Zero-point energy of ²⁷Al¹¹B⁺ from local energies

The ²Π state of ²⁷Al¹¹B⁺, not rotating and with electron spin ignored, is modelled in cm⁻¹ on the whole line by

H = −8.624 d²/dx² + V, V = 2454y² + 10y³ + 50y⁴, y = 1 − e⁻ˣ < 1.

Here x = 2(r − 2.358) for a bond length r in Å, and the reduced mass 7.8189 u gives the kinetic coefficient K = 8.624. V was fitted to CCSD(T)/def2-TZVPP energies from 2.12 to 2.91 Å (rms error 1 cm⁻¹ about its unrounded minimum) and made to keep a single well outside that range; the rounded numbers define H.

Enclose the lowest eigenvalue E₀, and test the spectroscopic formulas for ²⁷Al¹¹B⁺ against it. All claims are about this model, not about experiment.

Bounds, including any figure marked "at least", are rounded outwards (lower ones down, upper ones up). Slacks and percentages come from the printed numbers.

Expanding, V = 2454(x² − 0.9959x³ + 0.5976x⁴ + …). Perturbation theory then gives levels Y₀₀ + ωₑ(v + ½) − ωₑxₑ(v + ½)², with ωₑ = 2√(8.624·2454) = 290.95220, ωₑxₑ = 8.30798 and Dunham's constant Y₀₀ = 0.06147.

A Morse curve D(y − η)² has levels (2v + 1)√(KD)(1 − η) − K(v + ½)². With D = 2457 and η = −7×10⁻⁵, V minus that curve is about −1.204×10⁻⁵ − 0.344y − 3y² + 10y³ + 50y⁴, which is at least −0.07 (lowest at y = −0.244). So

E₀ ≥ √(8.624·2457)·1.00007 − 8.624/4 − 0.07 ≥ 143.34.

For A = d/dx + W(y), H = K A†A + U with U = V − KW² + K(1 − y)dW/dy, so E₀ ≥ min U. A linear W repeats the Morse comparison. A term wy² in W would cancel the 10y³ at w ≈ 0.0344, and keeps U bounded below for |w| < √(50/8.624) = 2.41. Take

W = −0.49797 + 16.878y + 0.034y²,
U ≈ 143.4173 − 0.004525y − 2.986y² + 0.1022y³ + 49.99y⁴.

U has minima 143.3730 at y = −0.173 and 143.3725 at y = 0.172, so E₀ ≥ 143.372. That removes 27% of the Morse bound's slack. It is still 0.086 under the best upper bound below, 143.457743. In an uncertified grid solution the discarded K⟨A†A⟩ accounts for 0.00016 cm⁻¹, and the rest is the mean of U above the bound.

From above, take φ = exp(−16.4x − 16.9e⁻ˣ). Integrating by parts, 33.8⟨yⁿ⁺¹⟩ = (1 − n)⟨yⁿ⟩ + n⟨yⁿ⁻¹⟩, so ⟨y⟩ = 0.02959, ⟨y²⟩ = 0.0295857988, ⟨y³⟩ = 0.00087532 and ⟨y⁴⟩ = 0.002574164. The kinetic energy is 8.624·16.4/2, and

E₀ ≤ ⟨H⟩ ≈ 70.7168000 + 72.6035503 + 0.0087532 + 0.1287082, at most 143.457812.

The local energy Hφ/φ ≈ 143.59 − 9.101y² + 10y³ + 50y⁴ has variance σ² = 0.058050. Also V ≥ 2460y² − 0.5, which puts E₁ above 417. Temple's inequality, E₀ ≥ ⟨H⟩ − σ²/(E₁ − ⟨H⟩), then lowers ⟨H⟩ by 0.058050/(417 − 143.457812) ≈ 0.0002122, to E₀ ≥ 143.457599.

Now multiply φ by a polynomial F(y). Any positive ψ gives Barta's bound E₀ ≥ min Hψ/ψ, which is the factorization with W = −ψ′/ψ; a linear program chooses F for it. Temple's bound uses the F of lowest energy (Ritz's). Each slack is the distance below 143.457743, relative to the anharmonic shift |E₀ − ωₑ/2| = 2.02.

degree ≤ | Barta | slack | Temple | slack | Ritz (upper) | time
0 | 142.76 | 35% | 143.457599 | 0.0071% | 143.457812 | 200 ms
2 | 143.368 | 4.4% | 143.45760 | 0.0071% | 143.457784 | 400 ms
4 | 143.369 | 4.4% | 143.457724 | 0.00094% | 143.457748 | 600 ms
6 | 143.4504 | 0.36% | 143.457742 | 5.0×10⁻⁵% | 143.457743 | 700 ms
8 | 143.45698 | 0.038% | 143.457742 | 5.0×10⁻⁵% | 143.457743 | 1.2 s

Barta's certificate for degree ≤ 6 is F = 1 − 0.001412y + 0.008034y² − 0.0031y³ − 0.0454y⁴ − 0.0292y⁵. Its local energy dips to 143.45077 at y = −0.373, 143.45046 at y = −0.041 and 143.45049 at y = 0.235, while φ has an rms width of 0.17 in y. Sturm's theorem shows that neither F nor (H − 143.4504)(Fφ)/φ has a root with y ≤ 1.

No Barta bound in the table passes Temple's for φ alone. For ²⁷Al¹¹B⁺ the best enclosure is 143.457742 ≤ E₀ ≤ 143.457743 cm⁻¹. Hence ωₑ/2 = 145.48 is too high by at least 2.0, ωₑ/2 − ωₑxₑ/4 = 143.3991 is too low by at least 0.058 and ωₑ/2 − ωₑxₑ/4 + Y₀₀ = 143.46058 is too high by at least 0.0028.

Gaps and ratios use the printed bounds unless stated. Intermediate decimals and uncertified values are each rounded from full precision, but the tested formulas use the printed constants. The final lower bound is the table's at degree 6, and the worked certificates are lower rungs.